Temple's bound for an excited level of H₅⁴⁺ as a piece of the body-centred cubic lattice

Nuclei 1–5, each of charge 1, are fixed at (0,0,0), (1,1,1), (2,2,0), (3,3,1) and (4,4,2), in units of 3/√3. An electron in ℝ³, at distances r₁, …, r₅ from them, has H = −½Δ − 1/r₁ − … − 1/r₅ in atomic units. We enclose the lowest level E that transforms like x−y under Cs, about the centroid, from a trial function's mean ⟨H⟩ and variance σ².

Bounds are rounded outwards (lower ones down, upper ones up), and gaps come from the printed numbers. Each basis's ⟨H⟩ and Eckart's numerator are rounded up, and ρ and Eckart's denominator down.

The point group is Cs, and no two sites are equivalent. The distances, which the sums use unrounded, are
site | to 1 | to 2 | to 3 | to 4 | to 5 | others' charge/distance, summed
1 | 0 | 3 | 4.90 | 7.55 | 10.4 | 0.766
2 | 3 | 0 | 3 | 4.90 | 7.55 | 1.00
3 | 4.90 | 3 | 0 | 3 | 6 | 1.04
4 | 7.55 | 4.90 | 3 | 0 | 3 | 1.00
5 | 10.4 | 7.55 | 6 | 3 | 0 | 0.729

All trial functions below have E's symmetry. If ρ is at most the next level of that symmetry, then ⟨(H−E)(H−ρ)⟩ ≥ 0, so E ≥ ⟨H⟩ − σ²/(ρ − ⟨H⟩) once ⟨H⟩ < ρ. Birman–Schwinger with N Sturmian shells on each of the 5 sites and a bounded tail certifies these floors under the first three such levels:
N | lowest | second | third | time
2 | −1.72 | −1.71 | −1.68 | 20 ms
4 | −1.10 | −1.02 | −0.937 | 20 ms
6 | −1.03 | −0.904 | −0.794 | 50 ms
8 | −1.02 | −0.881 | −0.764 | 0.1 s
12 | −1.011 | −0.8742 | −0.7567 | 2.8 s
So take ρ = −0.875.

Now give each site Gaussians with exponents 0.008×2.5ʲ, j = 0–16 for p, 0–7 for d and 2–5 for f, and keep their combinations of that symmetry; the interval integrals take 7.1 s. Temple uses the Ritz vector, and Lehmann's bound is Temple's maximized over the basis, which grows in j or in angular momentum, whichever gives the smaller σ². The split is the percentage of σ² within 0.12 of a site, from 0.12 to 1.2, and beyond 1.2 (uncertified).
basis | size | ⟨H⟩ | σ² ≤ | split | Temple | Lehmann | its gap/(−E)
p, j≤4 | 25 | −0.9988 | 0.0128 | <1/44/56 | −1.103 | −1.094 | 9.4%
pd, j≤4 | 75 | −1.0085 | 0.00685 | 1/77/22 | −1.060 | −1.058 | 4.9%
pd, j≤6 | 105 | −1.00997 | 0.00129 | 6/41/53 | −1.0196 | −1.0191 | 0.90%
pdf, j≤6 | 165 | −1.01035 | 0.000682 | 11/77/12 | −1.0154 | −1.0153 | 0.49%
pdf, j≤8 | 185 | −1.010374 | 0.000111 | 26/19/55 | −1.01120 | −1.01113 | 0.075%
pdf, j≤11 | 200 | −1.010374 | 7.16×10⁻⁵ | 3/12/85 | −1.01091 | −1.01080 | 0.042%
pdf, j≤16 | 225 | −1.010374 | 7.17×10⁻⁵ | 2/13/85 | −1.01091 | −1.01079 | 0.041%
In the last row Temple's bound is 7.17×10⁻⁵/0.135 ≈ 0.00053 under ⟨H⟩, and beats the Sturmian floor −1.011.

Raising the top exponent from 2.0 to 12 divides σ² by 6.1 and lifts Temple's bound by 0.0042, while the unrounded ⟨H⟩ moves by 2×10⁻⁵.

Leaving out some of the 225 functions moves the two unrounded bounds as follows:
left out | ⟨H⟩ rises by | Lehmann falls by
j>8 | 1.6×10⁻⁷ | 0.00034
exponents up to 0.02 | 1.2×10⁻⁶ | 1.2×10⁻⁵
d | 0.0046 | 0.021
f | 0.00038 | 0.0040
those on {1} | 0.00022 | 0.00032
those on {2} | 0.0038 | 0.0030
those on {3} | 0.0049 | 0.043
those on {4} | 0.0028 | 0.0020
those on {5} | 5.9×10⁻⁵ | 0.00026

The second level's floor from N = 4, −1.02, is under E itself and can't serve as ρ. With ρ = −0.904 from N = 6, Temple's last gap would be 0.00067 in place of 0.00053. Lehmann's method with two levels under ρ = −0.757 gives E ≥ −1.01060. Its floor for the second level of this symmetry, with the second Ritz value, puts that level in [−0.87354, −0.87328], which is [0.13683, 0.13732] above E. By Eckart's inequality, at most (⟨H⟩ − E)/(ρ − E) ≤ 0.00023/0.135 ≤ 0.0018 of the last Ritz vector's squared norm lies outside the true state. Altogether −1.0106 ≤ E ≤ −1.010374.